The band edge of a layered potential

(a) A particle on the line has H = −d²/dx² + V (ħ²/2m = 1). V is periodic, and each period has layers of widths w = (1, 1/2, 1/2, 1/2) and heights h = (0, 6, 8, 2). Enclose the bottom E₀ of the spectrum.
(b) As in (a), with h = (0, 6, 8, 6).
(c) As in (a), with h = (0, 6, 8, 10).

Bounds are rounded outwards (lower ones down, upper ones up), the free gap is rounded down, and the rank-one test's sum is rounded up. Percentages come from the rounded numbers as printed.

(a) The bottom belongs to a periodic function, and H ≥ V + W′ − W² for any W. The mean of V is μ = (3 + 4 + 1)/(5/2) = 16/5, an upper bound. With W′ = μ − V, W passes the interfaces at 0, 16/5, 9/5, −3/5, 0 plus a constant, so centring it gives E₀ ≥ 16/5 − (19/10)² = −41/100 = −0.41, no better than min V.

On one period −d²/dx² ≥ Δ(1 − |1⟩⟨1|), with Δ ≤ 4π²/(Σw)², the free gap, and |1⟩ the normalized constant. By Cauchy–Schwarz, H ≥ E if E < Δ and Σw/(h + Δ − E) ≤ Σw/Δ. Here 16π²/25 > 25/4 = Δ, and E = 19/10 passes the rank-one test: 20/87 + 10/207 + 10/247 + 10/127 ≤ 0.3975 ≤ 2/5. So E₀ ≥ 19/10 = 1.9.

For an upper bound let g be periodic with mean zero and g″ = V − μ, so that ∫Vg = −∫g′². At depth t in each layer, the first-order correction is
  g = 2/5 + 6t/5 − 8t²/5: ∫g′² = 76/75, ∫g² = 92/375
  g = 7t²/5 − 2t: ∫g′² = 139/150, ∫g² = 1097/12000
  g = −13/20 − 3t/5 + 12t²/5: ∫g′² = 21/50, ∫g² = 739/4000
  g = −7/20 + 9t/5 − 3t²/5: ∫g′² = 57/50, ∫g² = 99/4000
In all ∫g′² = 7/2, ∫g² = 437/800 and ∫(V − μ)g² = 41/125. So 1 + (3/4)g gives E₀ ≤ 16/5 + (−105/32 + 369/2000)/(5/2 + 3933/12800) < 2.097.

So 1.900 ≤ E₀ ≤ 2.097, a gap of 18% of the depth below V's mean (1.12). Numerically (uncertified) E₀ ≈ 2.0798. On the same scale the lower bounds −0.410 and 1.900 miss it by 222% and 16%, and the upper bounds 3.200 and 2.097 by 100% and 1.5%.

(b) The mean of V is μ = (3 + 4 + 3)/(5/2) = 4, an upper bound. With W′ = μ − V, W passes the interfaces at 0, 4, 3, 1, 0 plus a constant, so centring it gives E₀ ≥ 4 − 2² = 0, no better than min V.

Here 16π²/25 > 25/4 = Δ, and E = 7/3 passes the rank-one test: 12/47 + 6/119 + 6/143 + 6/119 ≤ 0.3982 ≤ 2/5. So E₀ ≥ 7/3 > 2.333.

At depth t in each layer, the first-order correction is
  g = 1/5 + 2t − 2t²: ∫g′² = 4/3, ∫g² = 23/75
  g = 1/5 − 2t + t²: ∫g′² = 7/6, ∫g² = 113/2400
  g = −11/20 − t + 2t²: ∫g′² = 1/6, ∫g² = 161/800
  g = −11/20 + t + t²: ∫g′² = 7/6, ∫g² = 113/2400
In all ∫g′² = 23/6, ∫g² = 289/480 and ∫(V − μ)g² = −7/30. So 1 + (4/5)g gives E₀ ≤ 4 + (−92/25 − 56/375)/(5/2 + 289/750) = 1446/541 < 2.673.

So 2.333 ≤ E₀ ≤ 2.673, a gap of 25% of the depth below V's mean (1.36). Numerically (uncertified) E₀ ≈ 2.6412. On the same scale the lower bounds 0.000 and 2.333 miss it by 194% and 23%, and the upper bounds 4.000 and 2.673 by 100% and 2.3%.

(c) The mean of V is μ = (3 + 4 + 5)/(5/2) = 24/5, an upper bound. With W′ = μ − V, W passes the interfaces at 0, 24/5, 21/5, 13/5, 0 plus a constant, so centring it gives E₀ ≥ 24/5 − (12/5)² = −24/25 = −0.96, no better than min V.

Here 16π²/25 > 25/4 = Δ, and E = 5/2 passes the rank-one test: 4/15 + 2/39 + 2/47 + 2/55 ≤ 0.3969 ≤ 2/5. So E₀ ≥ 5/2 = 2.5.

At depth t in each layer, the first-order correction is
  g = 14t/5 − 12t²/5: ∫g′² = 52/25, ∫g² = 152/375
  g = 2/5 − 2t + 3t²/5: ∫g′² = 73/50, ∫g² = 377/12000
  g = −9/20 − 7t/5 + 8t²/5: ∫g′² = 43/150, ∫g² = 2717/12000
  g = −3/4 + t/5 + 13t²/5: ∫g′² = 211/150, ∫g² = 1697/12000
In all ∫g′² = 157/30, ∫g² = 1931/2400 and ∫(V − μ)g² = −56/125. So 1 + (3/4)g gives E₀ ≤ 24/5 + (−157/32 − 63/250)/(5/2 + 5793/12800) < 3.053.

So 2.500 ≤ E₀ ≤ 3.053, a gap of 31% of the depth below V's mean (1.81). Numerically (uncertified) E₀ ≈ 2.9867. On the same scale the lower bounds −0.960 and 2.500 miss it by 218% and 27%, and the upper bounds 4.800 and 3.053 by 100% and 3.7%.